Metropolis dynamics of the antiferromagnetic Ising chain in a field

Each site of an infinite chain has a spin + or −. A configuration's weight has a factor 1/4 for each pair of equal neighbours and 4 for each + spin. Each site flips at the rate min(1, new weight/old weight). Bound the generator's gap Δ in equilibrium.

All bounds are rounded outwards (lower ones down, upper ones up). The percentage width comes from the printed bounds, as does the percentage after “at least”, which is rounded down.

Minus the generator is H = Σhᵢ, where hᵢ flips site i (the dot), and is a projector times the sum g of its two rates:
context | + → − | − → + | g
+·+ | 1 | 1/4 | 5/4
+·− −·+ | 1/4 | 1 | 5/4
−·− | 1/64 | 1 | 65/64

Path coupling gives Δ ≥ κ if a one-site difference between two copies always heals faster, by κ, than it spreads. It spreads to a neighbour at the difference of that neighbour's two flip rates. The worst contexts, one for each net rate:
context | healing rate | spreading rates at offsets −1,1 | net
−+·+− | 5/4 | 15/64, 15/64 | 25/32
++·−− | 5/4 | 3/4, 0 | 1/2
++·+− | 5/4 | 3/4, 15/64 | 17/64
++·++ | 5/4 | 3/4, 3/4 | −1/4
+−·−+ | 65/64 | 3/4, 3/4 | −31/64
So it fails.

On 2 free sites (in parentheses) between fixed ones, the nonzero blocks of H are
+(++,+−,−+,−−)+: [[8,−4,−4,0], [−1,2,0,−1], [−1,0,2,−1], [0,−4,−4,8]]/4, eigenvalues 0, 1/2, 2, 5/2
+(++,+−,−+,−−)− (and 1 more with this spectrum): [[80,−16,−64,0], [−64,80,0,−16], [−16,0,17,−1], [0,−64,−64,128]]/64, characteristic polynomial x(1024x³ − 4880x² + 7160x − 3145), eigenvalues 0, 0.812, 1.62, 2.33
−(++,+−,−+,−−)−: [[32,−16,−16,0], [−64,65,0,−1], [−64,0,65,−1], [0,−64,−64,128]]/64, characteristic polynomial x(64x − 65)(128x² − 450x + 385), eigenvalues 0, 65/64, 1.47, 2.04

On 3 free sites, the slowest blocks of H are
+(+++,++−,+−+,+−−,−++,−+−,−−+,−−−)+: [[192,−64,−64,0,−64,0,0,0], [−16,96,0,−16,0,−64,0,0], [−16,0,48,−16,0,0,−16,0], [0,−64,−64,144,0,0,0,−16], [−16,0,0,0,96,−64,−16,0], [0,−16,0,0,−16,33,0,−1], [0,0,−64,0,−64,0,144,−16], [0,0,0,−64,0,−64,−64,192]]/64, eigenvalues 0, 0.400, 5/4, 1.58, 2.11, …
+(+++,++−,+−+,+−−,−++,−+−,−−+,−−−)− (and 1 more with this spectrum): [[144,−16,−64,0,−64,0,0,0], [−64,144,0,−16,0,−64,0,0], [−16,0,33,−1,0,0,−16,0], [0,−64,−64,144,0,0,0,−16], [−16,0,0,0,48,−16,−16,0], [0,−16,0,0,−64,81,0,−1], [0,0,−64,0,−64,0,129,−1], [0,0,0,−64,0,−64,−64,192]]/64, eigenvalues 0, 0.457, 1.23, 1.78, 2.04, …

A short certificate, checked exactly, is M = {h₁,h₂} + ΣᵢΣ_P aᵢ(P) g(P) Pᵢ ≥ 0, where h = Σg(P) P, with one projector P for each context:
context | g | a₁, a₂ | g − Σa
+·+ | 5/4 | 0.6, 0.57 | 0.08
+·− | 5/4 | 0.95, 0.22 | 0.08
−·+ | 5/4 | 0.25, 0.92 | 0.08
−·− | 65/64 | 0.45, 0.48 | 0.085625
The anticommutators have total weight 1 at distance 1, as in H², and farther terms commute and have products ≥ 0. So the translates of M add up to at most H² − 0.08H, and Δ ≥ 0.08.

The transfer matrix on +, − is [[4,4], [16,1]]/4. From 4x² − 5x − 15 = 0 its top eigenvalue is (5 + √265)/8, with left vector (1, 0.4150) and right (1, 1.660). Unrounded, these give P(++) = 0.223, P(+−) = 0.370, P(−+) = 0.370, P(−−) = 0.0383, which add up to 1 before rounding.

Upper bounds. A test function Σₓe^(ikx)uₓ gives Δ ≤ f/S, its Dirichlet form over its variance, per site. Below, [w] is 1 where the string w occurs and 0 elsewhere. For u = spin at k = π, f sums probability × rate × |change|² over one direction of each move that contributes: +(−→+)+ 0.335 × 1/4 × 4; +(−→+)− 0.0347 × 1 × 4; −(−→+) 0.0383 × 1 × 4. S is the Fourier sum of the covariances at all distances, and both come from unrounded values. The best few distinct bounds from each length of string, with k the best multiple of π/2 or π/3 for each u:
u | mean | covariance at distance 0, 1, … | k | S | f | Δ ≤
spin | 0.184 | 0.966, −0.512, 0.271 | π | 3.15 | 0.627 | 0.200
[++] | 0.223 | 0.173, 0.0341, −0.0181 | 2π/3 | 0.1758 | 0.1532 | 0.872
[+−] | 0.370 | 0.233, −0.137, 0.0724 | π | 0.814 | 0.226 | 0.278
[+−+] | 0.335 | 0.223, −0.112, 0.0772 | π | 0.775 | 0.159 | 0.206
[−+−] | 0.231 | 0.177, −0.0532, 0.0772 | π | 0.6123 | 0.2166 | 0.354
[+−+−] | 0.209 | 0.165, −0.0436, 0.0745, −0.0436 | π | 0.587 | 0.229 | 0.391
Optimizing u on 2, 3, 4, 7, 9 sites (2, 4, 8, 64, 256 parameters, 0.7 s) gives Δ ≤ 0.1994, 0.19283, 0.192714, 0.192698, 0.192698 at k = π.

Lower bounds. Let εₘ be the least nonzero level of m consecutive terms with the worst fixed boundary. Terms more than 1 apart commute, so their products are ≥ 0, and ‖h‖ ≤ 5/4. Squaring the block and adding its translates, as Knabe did, then gives Δ ≥ (mεₘ − 5/4)/(m − 1). Gosset and Mozgunov's weights j(m + 1 − j) on the terms give (75/77)(ε₈ − 1/12) at m = 8. More flexibly, a semidefinite program makes Σᵢⱼhᵢhⱼ/(m − |i − j|) − γΣhᵢ/m + Y⊗1 − 1⊗Y ≥ 0 on the block, where Y acts on the excited states of m − 1 terms, within each class of strings that they connect. Over all translates Y cancels and only distant products are missing, so H² ≥ γH and Δ ≥ γ.
m | largest matrix | εₘ ≥ | that boundary | Knabe | Gosset–Mozgunov | unknowns in Y | γ | seconds
2 | 4 | 1/2 | +…+ | none | none | 4 | 0.0948 | 0.02
3 | 8 | 0.4000 | +…+ | none | 5/144 | 24 | 0.176 | 0.02
4 | 16 | 0.3284 | +…+ | 0.0212 | 7/75 | 112 | 0.1914 | 0.04
5 | 32 | 0.2946 | +…+ | 0.0557 | 0.126 | 480 | 0.19228 | 0.2
6 | 64 | 0.2686 | +…+ | 0.0723 | 0.139 | 1984 | 0.19251 | 3
7 | 128 | 0.2530 | +…+ | 0.0868 | 0.148 | 8064 | 0.192634 | 97
8 | 256 | 0.2409 | +…+ | 0.0967 | 0.153 | – | not run | 0.1

What mattered at m = 6. Each version of that inequality is limited by a worst block state (uncertified), whose products at distance 0, 1, … add up to about the best γ, in units of its energy. With Y = 0 it has 8, 18, 24, 24, 18, 8% of its energy on successive terms, whereas Y forces equal shares.
version | % of its energy in the leading contexts | products by distance | γ
Y = 0 | +·+: 47, +·−: 25, −·+: 25, −·−: 3 | 1.2430, −1.1938, 0.0312, 0.0004, ≈0, ≈0 | 0.0809
no products beyond distance 1 | +·+: 43, +·−: 26, −·+: 26, −·−: 5 | 1.240, −1.093 | 0.147
full | +·+: 46, +·−: 25, −·+: 25, −·−: 4 | 1.242, −1.076, 0.026, 0.0003, ≈0, ≈0 | 0.19251

So 0.192634 ≤ Δ ≤ 0.192698, a width of 0.033% of the upper bound. The level ε₈ exceeds Δ by at least 25%.